Nucleation of superconductivity in a film in a reversing magnetic field

The linearized Ginzburg–Landau operator H = −∂²/∂x² + (−i∂/∂y − A(x))² + V(x) acts in the continuum strip, with ψ = 0 at x = 0 and ∂ψ/∂x = 0 at x = 3. The field B = A′ is 1 for 0 < x < 1, −2 for 1 < x < 2.5 and 0 for 2.5 < x < 3, and A(0) = 0. V is 0.5 for 1 < x < 2.5, and otherwise 0. Enclose E, the bottom of the spectrum.

Bounds are rounded outwards (lower ones down, upper ones up), and the least values of G and the parabolas' minima are rounded down. Gaps come from the printed numbers.

Here A = x, −2x + 3 and −2 in turn. For ψ = e^(iky)f(x), the potential for f is (A − k)² + V, with lowest level E(k).

From above, take f = −8 + 9x − x² on 1 < x < 3, and 0 elsewhere.
x | ∫f² | ∫f′² | ∫Af² | ∫A²f²
1 to 2.5 | 1557/40 | 93/2 | −14841/320 | 38889/560
2.5 to 3 | 5057/120 | 37/6 | −5057/60 | 5057/30
The best k is ⟨A⟩ ≈ −1.61178, with energy 0.6497 + 2.9360 − 2.5978 + 0.2401 (the last from V), so E ≤ 1.228.

At k = −1.7, for any continuous F, expanding ∫(f′ + Ff)² ≥ 0 bounds E(k) by the least of G = F′ − F² + (A + 1.7)² + V.
x | F | G | least
0 to 0.25 | −2 + 2.12x | 1.01 + 11.88x − 3.4944x² | 1.010
0.25 to 0.5 | −1.31 − 0.64x | 0.5339 + 1.7232x + 0.5904x² | 1.001
0.5 to 0.75 | −1.03 − 1.2x | 0.6291 + 0.928x − 0.44x² | 0.983
0.75 to 1 | −1 − 1.24x | 0.65 + 0.92x − 0.5376x² | 1.032
1 to 1.25 | −2.56 + 0.32x | 16.3564 − 17.1616x + 3.8976x² | 0.994
1.25 to 1.5 | −3.61 + 1.16x | 10.7179 − 10.4248x + 2.6544x² | 1.053
1.5 to 1.75 | −3.97 + 1.4x | 8.2291 − 7.684x + 2.04x² | 1.029
1.75 to 2 | −3.97 + 1.4x | 8.2291 − 7.684x + 2.04x² | 0.993
2 to 2.25 | −3.89 + 1.36x | 8.8179 − 8.2192x + 2.1504x² | 0.981
2.25 to 2.5 | −3.44 + 1.16x | 11.9164 − 10.8192x + 2.6544x² | 1.011
2.5 to 2.75 | −3.54 + 1.2x | −11.2416 + 8.496x − 1.44x² | 0.998
2.75 to 3 | −2.88 + 0.96x | −7.2444 + 5.5296x − 0.9216x² | 0.992
The boundary term has the right sign, as F(3) = 0 ≤ 0, so E(−1.7) ≥ 0.981, against an uncertified estimate of 1.111.

A ranges from −2 to 1, and beyond those k the potential only rises. In between, E(k) − k² is a minimum of functions linear in k, so it's concave and lies above its chords. Fine step potentials bound E(k) at each node:
k | E(k) ≥ | parabola below E back to the last node (rounded) | its minimum
−2 | 1.202 | – | –
−1.7 | 1.111 | k² + 3.3967k + 3.9953 | 1.111 at −1.7
−1.5 | 1.127 | k² + 3.2800k + 3.7970 | 1.107 at −1.64
−0.7 | 1.626 | k² + 2.8238k + 3.1126 | 1.119 at −1.41
1 | 2.532 | k² + 0.2329k + 1.2991 | 1.285 at −0.12
The weakest stretch, −1.7 to −1.5, gives E ≥ 1.107.

Finite elements at k = −1.656 give E ≤ 1.109762. Adding nodes where the bound is weakest, with each E(k) bounded to five places:
nodes | weakest k | lower | gap/max abs(B) | seconds
2 | −0.72 | −0.5 | 0.80 | 0.07
4 | −1.67 | 1.097 | 0.0064 | 0.1
7 | −1.65 | 1.109682 | 4.0e-5 | 0.2
With 7 nodes, the parabolas stay above the unrounded upper bound outside [−1.7, −1.64], so any minimizing k lies there.

At k = −1.656, ⟨x⟩ ≈ 2.47, ⟨(A − k)²⟩ ≈ 0.306 and E″ ≈ 1.5, and the regions hold 0.0021, 0.4558 and 0.5421 of the state (uncertified).